U³⁵⁺ with a weaker or stronger exclusion principle

The uranium ion U³⁵⁺ has 57 electrons and a fixed nucleus, with H = Σᵢ(−½∇ᵢ² − 92/rᵢ) + W (continuum, nonrelativistic, atomic units), where W sums 1/rᵢⱼ over 1596 pairs. Suppose that the electrons were fermions with g spin states: g = 2 is the real case, and g = 57 has the same lowest energy as bosons. Bound the lowest energy E(g) for g = 1, 2, 3, 4, 8 and 57.

Bounds on energies and on their ratios are rounded outwards (lower ones down, upper ones up). Gaps and percentages come from the printed numbers.

Without W, shell n holds gn² particles at −4232/n²:

g | shell populations | Σ 1/(2n²) | E(g) ≥
1 | 1, 4, 9, 16, 25, 2 | 91/36 | −21396
2 | 2, 8, 18, 29 | 125/32 | −33063
3 | 3, 12, 27, 15 | 159/32 | −42056
4 | 4, 16, 36, 1 | 193/32 | −51049
8 | 8, 32, 17 | 161/18 | −75706
57 | 57 | 57/2 | −241224

Smearing the 57 electrons to Gaussians of width s lowers their repulsion, and their difference from a screening charge (charges q shaped like exp(−r²/a²)) has a positive Coulomb energy. Dropping that square gives Onsager's inequality W ≥ Σᵢu(rᵢ) − D, with u(r) = maxₛ[Σq erf(r/√(a² + s²))/r − 1/(√(2π)s)] and D = ΣΣqq′/√(π(a² + a′²)). That leaves independent electrons, whose lowest levels we add up. This holds for every g, with g(2l + 1) places in each level of −½∇² − 92/r + u.

For g = 1, (q, a) = (1.9, 0.026), (6.3, 0.076), (16.2, 0.19), (32.4, 0.46) gives D ≤ 4472.02 and, per electron, the lower bounds 1s −3928.41, 2s −799.77, 2p³ −790.06, 3s −266.75, 3p³ −260.86, 3d⁵ −249.27, 4s −109.38, 4p³ −105.97, 4d⁵ −99.29, 4f⁷ −89.73, 5s −53.52, 5p³ −51.64, 5d⁵ −48.00, 5f⁷ −42.87, 5g⁹ −36.48, 6s −31.49, 6p −30.48, so E(1) ≥ −12084.71 − 4472.02 ≥ −16557. Hartree–Fock for 1s 2s 2p³ 3s 3p³ 3d⁵ 4s 4p³ 4d⁵ 4f⁷ 5s 5p³ 5d⁵ 5f⁷ 5g⁹ 6s 6p gives E(1) ≤ −16383.

For g = 2, (q, a) = (1.7, 0.016), (5.4, 0.044), (15.9, 0.11), (33.9, 0.29) gives D ≤ 7036.70 (the unrounded sum of self-energies near 72.1, 264, 917, 1581 and cross terms near 221, 274, 224, 818, 704, 1961) and, per electron, the lower bounds 1s² −3767.44, 2s² −695.49, 2p⁶ −676.40, 3s² −209.29, 3p⁶ −199.59, 3d¹⁰ −181.02, 4s² −83.07, 4p⁶ −78.48, 4d¹⁰ −69.84, 4f¹¹ −58.01, so E(2) ≥ −18384.11 − 7036.70 ≥ −25421. Hartree–Fock for [Kr] 4d¹⁰ 4f¹¹ gives E(2) ≤ −25052.

For g = 3, (q, a) = (2.4, 0.014), (8.4, 0.044), (24.8, 0.12), (21.3, 0.31) gives D ≤ 8943.96 and, per electron, the lower bounds 1s³ −3641.95, 2s³ −628.14, 2p⁹ −600.82, 3s³ −182.88, 3p⁹ −170.71, 3d¹⁵ −147.84, 4s³ −75.95, 4p⁹ −70.96, 4d³ −62.02, so E(3) ≥ −23572.83 − 8943.96 ≥ −32517. Hartree–Fock for 1s³ 2s³ 2p⁹ 3s³ 3p⁹ 3d¹⁵ 4s³ 4p⁹ 4d³ gives E(3) ≤ −31984.

For g = 4, (q, a) = (3, 0.013), (11.7, 0.045), (28, 0.13), (14.2, 0.22) gives D ≤ 11328.12 and, per electron, the lower bounds 1s⁴ −3528.11, 2s⁴ −565.38, 2p¹² −531.55, 3s⁴ −154.77, 3p¹² −141.06, 3d²⁰ −115.59, 4s −67.38, so E(4) ≥ −27443.54 − 11328.12 ≥ −38772. Hartree–Fock for 1s⁴ 2s⁴ 2p¹² 3s⁴ 3p¹² 3d²⁰ 4s gives E(4) ≤ −38063.

For g = 8, (q, a) = (3.4, 0.0097), (5, 0.021), (27.4, 0.058), (20.9, 0.18) gives D ≤ 16717.77 and, per electron, the lower bounds 1s⁸ −3220.82, 2s⁸ −456.22, 2p²⁴ −402.66, 3s⁸ −133.94, 3p⁹ −118.43, so E(8) ≥ −41217.55 − 16717.77 ≥ −57936. Hartree–Fock for 1s⁸ 2s⁸ 2p²⁴ 3s⁸ 3p⁹ gives E(8) ≤ −56726.

For g = 57, (q, a) = (7, 0.0069), (30.6, 0.015), (19.3, 0.03) gives D ≤ 72149.11 (the unrounded sum of self-energies near 2833, 24904, 4953 and cross terms near 14639, 4952, 19868) and, per electron, the lower bounds 1s⁵⁷ −1630.85, so E(57) ≥ −92958.45 − 72149.11 ≥ −165108. Hartree–Fock for 1s⁵⁷ gives E(57) ≤ −159453. By hand, 57 copies of exp(−ζr) with ζ = 92 − 5 × 56/16 = 74.5 give −57ζ²/2 ≤ −158182.

Each gap, split by evaluating the steps in the determinant, against its exchange and self-interaction energy X (uncertified):

g | gap | gap/upper bound's size | smearing loss | dropped square | the rest | X | gap/X
1 | 174 | 1.1% | 64 | 108 | 2 | 307 | 0.57
2 | 369 | 1.5% | 162 | 204 | 3 | 388 | 0.95
3 | 533 | 1.7% | 239 | 291 | 3 | 437 | 1.2
4 | 709 | 1.9% | 319 | 385 | 5 | 496 | 1.4
8 | 1210 | 2.1% | 532 | 670 | 8 | 609 | 2.0
57 | 5655 | 3.5% | 2223 | 3388 | 44 | 1280 | 4.4

Thomas–Fermi theory would make E proportional to g^(2/3), which ratios of the bounds can test.

g | (g/2)^(2/3) | E(g)/E(2), certified | that scaling is
1 | 0.630 | 0.644 to 0.661 | too small
3 | 1.310 | 1.258 to 1.298 | too large
4 | 1.587 | 1.497 to 1.548 | too large
8 | 2.520 | 2.231 to 2.313 | too large
57 | 9.330 | 6.272 to 6.591 | too large

So the exclusion principle costs U³⁵⁺ between 134032 and 140056 hartree.